Anticommutation bounds for the Kitaev model in a field on an 11-site fragment of the honeycomb lattice

With Pauli matrices X, Y, Z on 11 sites, H is the sum of
−XᵢXⱼ on i–j = 1–3, 2–4, 5–6, 8–11
−2YᵢYⱼ on i–j = 3–5, 6–9, 7–8
−2ZᵢZⱼ on i–j = 1–2, 4–6, 5–8, 9–10
−Zᵢ on every site
Bound its lowest eigenvalue E₀.

Bounds, including those on the stars' eigenvalues, are rounded outwards (lower ones down, upper ones up). Percentages come from the printed bounds.

The 22 terms alone give E₀ ≥ −15×1 − 7×2 = −29. If strings P anticommute in pairs, (Σ cP)² = Σ c². Split H into such groups, and add up their minima:
  −X₁X₃ − 2Y₃Y₅ − Z₃ ≥ −√6
  −X₂X₄ − 2Z₁Z₂ ≥ −√5
  −X₅X₆ − 2Y₆Y₉ − 2Z₄Z₆ ≥ −3
  −X₈X₁₁ − 2Y₇Y₈ − 2Z₅Z₈ ≥ −3
  the 11 terms left, one by one, ≥ −12
So E₀ ≥ −√6 − √5 − 2×3 − 2 − 10×1 ≥ −22.686.

Halving some terms between two groups does better:
  −0.5X₁X₃ − Y₃Y₅ − Z₃ ≥ −1.5
  −0.5X₁X₃ − Z₁ ≥ −√1.25
  −0.5X₂X₄ − 2Z₁Z₂ ≥ −√4.25
  −0.5X₂X₄ − Z₄ ≥ −√1.25
  −0.5X₅X₆ − Y₃Y₅ − Z₅ ≥ −1.5
  −0.5X₅X₆ − Y₆Y₉ − 2Z₄Z₆ ≥ −√5.25
  −0.5X₈X₁₁ − Y₇Y₈ − 2Z₅Z₈ ≥ −√5.25
  −0.5X₈X₁₁ − Y₇Y₈ − Z₈ ≥ −1.5
  −Y₆Y₉ − 2Z₉Z₁₀ ≥ −√5
  the 6 terms left, one by one, ≥ −6
So E₀ ≥ −3×1.5 − 2×√1.25 − √4.25 − 2×√5.25 − √5 − 6×1 ≥ −21.617.

Or split H into stars, each with the field on a site and half of each of its bonds. Their lowest eigenvalues are at least −2.062 for {1,2,4}, −1.5 for {3}, −2.292 for {5,6,8}, −1.415 for {7}, −2.237 for {9}, −2 for {10} and −1.119 for {11}, so E₀ ≥ −21.333.

From above, take a stabilizer state with Z₁ = Z₂ = Z₃ = Z₄ = Z₅ = Z₆ = Z₇ = Z₈ = Z₉ = Z₁₀ = Z₁₁ = +1. Then Z₁Z₂ = Z₁·Z₂ = +1, Z₄Z₆ = Z₄·Z₆ = +1, Z₅Z₈ = Z₅·Z₈ = +1 and Z₉Z₁₀ = Z₉·Z₁₀ = +1. The other 7 terms average 0, as each anticommutes with one of these (X₁X₃ with Z₁, X₂X₄ with Z₂, X₅X₆ with Z₅, X₈X₁₁ with Z₈, Y₃Y₅ with Z₃, Y₆Y₉ with Z₆, Y₇Y₈ with Z₇). So E₀ ≤ −4×2 − 11×1 = −19.

A Lanczos vector on 2048 states certifies E₀ ≤ −20.70304. Relative to that upper bound, the groups are 4.4% off, the stars 3.0% and the stabilizer state 8.2%. A moment bound minimizes ⟨H⟩ requiring only ⟨O†O⟩ ≥ 0, for O in the span of 1 and:
  the 33 single Paulis (94 moments after symmetry): E₀ ≥ −22.238, 7.4% off
  the 22 terms, knowing only which anticommute (Lovász): E₀ ≥ −21.081, 1.8% off
  the terms, with their true products (213 moments): E₀ ≥ −20.830, 0.61% off
  + all strings on a site or bond (724 moments, 0.2 s): E₀ ≥ −20.7046, 0.0075% off
  + products of touching terms (890 moments, 0.3 s): E₀ ≥ −20.70321, <0.001% off
  + products of any two terms (4686 moments, 28 s): E₀ ≥ −20.70305, <0.001% off

Uncertified means of each type of term:
term | Lovász | last relaxation | a ground state
XX | 0.266 | 0.194 | 0.194
YY | 0.465 | 0.419 | 0.419
ZZ | 0.911 | 0.898 | 0.898
Z | 0.904 | 0.930 | 0.930